Hydrogen at the focus of a hard half spheroid

Let r₁ and r₂ be the distances from z = −2 and z = 2 on the axis. An electron is kept to r₁ + r₂ < 6 and z > 0, with ψ = 0 on the boundary and H = −½∇² − 1/r₂, in atomic units. Enclose E, the lowest level with L_z = 1, in the 3D continuum.

Bounds are rounded outwards (lower ones down, upper ones up), as are the least and greatest ratios before they are added. Gaps come from the printed numbers.

Removing the wall gives E ≥ −1/8. The ball of radius 1 about the nucleus fits inside, so a local-energy bound in it gives E ≤ 8.224. The ball of radius 3 contains the cavity, so a local-energy bound in it gives E ≥ 0.4812.

With ξ, η = (r₁ ± r₂)/4 and ψ = (x + iy) f(ξ)g(η), 2r₁r₂(H − ε)ψ/ψ = α(ξ) + β(η), where
  αf = (1 − ξ²)f″ − 4ξf′ − (8εξ² + 4ξ)f,
  βg = (η² − 1)g″ + 4ηg′ + (8εη² − 4η)g.
For positive f and g that vanish at the wall, min α + min β ≥ 0 proves E ≥ ε, and max α + max β ≤ 0 proves E ≤ ε, since (H − ε)ψ/ψ then has one sign (Barta). Put ξ = 1 + ½t in f and η = 1 − t in g, with derivatives in t from now on. When a quotient's numerator and denominator are expanded in t^j(1 − t)^(n − j), it is a weighted mean of the ratios of their coefficients.

At ε = 1.83:
  αf = −(4t + t²)f″ − (8 + 4t)f′ − (18.64 + 16.64t + 3.66t²)f, and a finite α needs f″(1) = −(12/5)f′(1),
  f = (1 − t)(56 − 27t − 9t² + 5t³) = 56 − 83t + 18t² + 14t³ − 5t⁴,
  α = (−379.84 + 135.44t + 124.08t² + 15.38t³ − 50.26t⁴ − 18.3t⁵)/(56 − 27t − 9t² + 5t³),
  with ratios −379.84/56 ≈ −6.783, −1763.76/253 ≈ −6.971, −3132.56/443 ≈ −7.071, −2598.14/376 ≈ −6.910, −1004.7/155 ≈ −6.482, −173.5/25 ≈ −6.940.
  βg = −(2t − t²)g″ − (4 − 4t)g′ + (10.64 − 25.28t + 14.64t²)g, and a finite β needs g″(1) = 0,
  g = (1 − t)(5 + 9t + 2t² − 7t³ + 2t⁴) = 5 + 4t − 7t² − 9t³ + 9t⁴ − 2t⁵,
  β = (37.2 + 53.36t + 96.96t² − 285.28t³ + 307.52t⁴ − 153.04t⁵ + 29.28t⁶)/(5 + 9t + 2t² − 7t³ + 2t⁴),
  with ratios 37.2/5 ≈ 7.440, 276.56/39 ≈ 7.091, 921.76/122 ≈ 7.555, 1380.16/191 ≈ 7.226, 1125.04/158 ≈ 7.121, 484/66 ≈ 7.333, 86/11 ≈ 7.818.
Since −7.08 + 7.09 > 0, E ≥ 1.83.

At ε = 1.93:
  αf = −(4t + t²)f″ − (8 + 4t)f′ − (19.44 + 17.44t + 3.86t²)f,
  f = (1 − t)(22 − 9t − 6t² + 3t³) = 22 − 31t + 3t² + 9t³ − 3t⁴,
  α = (−179.68 + 91.28t + 26.68t² − 2.94t³ − 29.16t⁴ − 11.58t⁵)/(22 − 9t − 6t² + 3t³),
  with ratios −179.68/22 ≈ −8.167, −807.12/101 ≈ −7.991, −1405/178 ≈ −7.893, −1172.02/151 ≈ −7.762, −488.28/62 ≈ −7.875, −105.4/10 ≈ −10.540.
  βg = −(2t − t²)g″ − (4 − 4t)g′ + (11.44 − 26.88t + 15.44t²)g,
  g = (1 − t)(3 + 6t + t² − 3t³ − t⁴ + t⁵) = 3 + 3t − 5t² − 4t³ + 2t⁴ + 2t⁵ − t⁶,
  β = (22.32 + 48t + 2.48t² − 14.56t³ − 25.36t⁴ + 46t⁵ − 42.32t⁶ + 15.44t⁷)/(3 + 6t + t² − 3t³ − t⁴ + t⁵),
  with ratios 22.32/3 ≈ 7.440, 204.24/27 ≈ 7.564, 759.2/100 ≈ 7.592, 1499.04/197 ≈ 7.609, 1682.4/222 ≈ 7.578, 1096.08/143 ≈ 7.665, 372/49 ≈ 7.592, 52/7 ≈ 7.429.
Since −7.76 + 7.67 < 0, E ≤ 1.93.

Polynomials fitted to flatten α and β do better, and are checked exactly. Numerical solutions guide the fits and each ε. The ranges are taken at ε ≈ E, and gaps are relative to the rise 2.00 above the free level. Degree 2 gave no enclosure.
degree | range of α | range of β | lower | upper | relative gap | seconds
3 | 2.6 | 1.6 | 1.66 | 2.35 | 0.35 | 0.2
4 | 0.25 | 0.90 | 1.81 | 1.97 | 0.080 | 0.2
6 | 0.0019 | 0.0091 | 1.8776 | 1.8790 | 7.0e-4 | 0.1
8 | 8.2e-6 | 8.3e-4 | 1.87819 | 1.87830 | 5.5e-5 | 0.2
11 | 3.7e-10 | 5.3e-6 | 1.87824578 | 1.87824644 | 3.3e-7 | 0.2
15 | 3.6e-14 | 8.9e-9 | 1.8782461046 | 1.8782461058 | 6.0e-10 | 0.2
α and β approach the separation constants −7.443 and 7.443 (uncertified).

Scaling the wall and both foci together:
focus's z | lower | upper
1.4 | 4.33298 | 4.33299
1.8 | 2.42056 | 2.42057
2 | 1.87824 | 1.87825
2.8 | 0.78578 | 0.78579